Eight spin-½ bosons on Haldane's sphere at 2l = 5 with V₀ repulsion, total spin 2

N = 8 spin-½ bosons share the 6 orbitals of one Landau level on a sphere, a finite shell with l = 5/2. That is one flux quantum above the value 2l = (1/2) N of the bosonic integer Hall ν = 2 state. With n_m the number of pairs of angular momentum 2l − m (spin triplets for even m, singlets otherwise), and Haldane's pseudopotentials V_m as coefficients,
H = n₀.
Bound the lowest energy E with total spin S = 2.

Bounds are rounded outwards (lower ones down, upper ones up), and the certificate's constant down. Gaps come from the printed numbers, and the shares of the excess are rounded to sum to 100%.

The 6 numbers n_m ≥ 0 sum to 28, of which S(S + 1)/2 + 3N(N − 2)/8 = 21 are triplets. Spread evenly over the pair states they give 11.00, the mean energy of all 4,950 states with S = S_z = 2. The best S = 2 vector in 620 occupation states (40 ms) gives E ≤ 5.20. Gaps to the upper bound are given as shares of the 5.80 gained below that mean.

Minimizing ⟨H⟩ over mean n_m, under conditions that every state obeys, bounds E from below. The rank-k density multipole has the square G_k = 8 + 2 Σ R_k(m) n_m ≥ 0, where the 6j symbol in R_k(m) = 6(−1)^m{5/2 5/2 5−m; 5/2 5/2 k} makes it a polynomial in x = (5 − m)(6 − m)/17.5 − 1: R₁ = x, R₂ = (105 x² + 6 x − 35)/64. The spin density gives G′_k = 24 + 2 (Σ_triplet − 3 Σ_singlet) R_k n_m ≥ 0.
With G₁ alone, the minimum 1.55 has n₀ = 14/9, n₁ = 7 and n₂ = 175/9, where R₁ ≈ 0.714, 0.143, −0.314 and G₁ = 0.
With G₁ and G₂ alone, the minimum 4.14 has n₀ = 112/27, n₁ = 7, n₂ = 329/27 and n₄ = 14/3, where R₂ ≈ 0.357, −0.500, −0.414, 0.657 and G₁ = G₂ = 0.
Each row gives the bound, and the multipole that its minimum violates most (relative to its constant term), both from unrounded n_m.
conditions | E ≥ | gap | worst multipole | time
G_k, k ≤ 1 | 1.55 | 63% | G₂ = −14 | <1 ms
G_k, k ≤ 2 | 4.14 | 18% | all ≥ 0 | <1 ms
all G_k, G′_k | 4.14 | 18% | all ≥ 0 | 1 ms

A rounded certificate for the full linear program subtracts
0.347 G₁ + 0.185 G₂ + 0.286 (triplets − 21)
from H, leaving the constant 1.7500 and pair energies ≥ 0.0854. So E ≥ 28·0.0854 + 1.7500 ≥ 4.14. The best trial state's excess of 1.06 over that sits, by unrounded values, in G₂ (50%), n₃ (42%) and n₅ (7%), with the other 1% in smaller terms.

In all, 4.14 ≤ E ≤ 5.20.

The mean n_m at each optimum, and the structure factor from all the unrounded n_m (uncertified):
m | x | spread evenly | linear program | best trial
0 | 0.71 | 11.00 | 4.15 | 5.19
1 | 0.14 | 4.20 | 7.00 | 5.35
2 | −0.31 | 7.00 | 12.19 | 11.75
3 | −0.66 | 2.33 | 0 | 1.34
4 | −0.89 | 3.00 | 4.67 | 4.05
5 | −1.00 | 0.47 | 0 | 0.31
G_k/8 for k = 1, …, 5, linear program: 0, 0, 1.11, 1.94, 2.16.
Best trial: 0.00, 0.35, 1.40, 1.90, 1.85.

The same conditions, spin by spin:
S | E ≥ | E ≤
0 | 3.29 | 4.79
1 | 3.57 | 4.76
2 | 4.14 | 5.20
3 | 5.00 | 6.08
4 | 6.14 | 7.01
The ground state must have S = 0, 1 or 2. A Zeeman term −B S_z forces S = 4 when B > 2.01, and can't when 0 ≤ B < 0.47.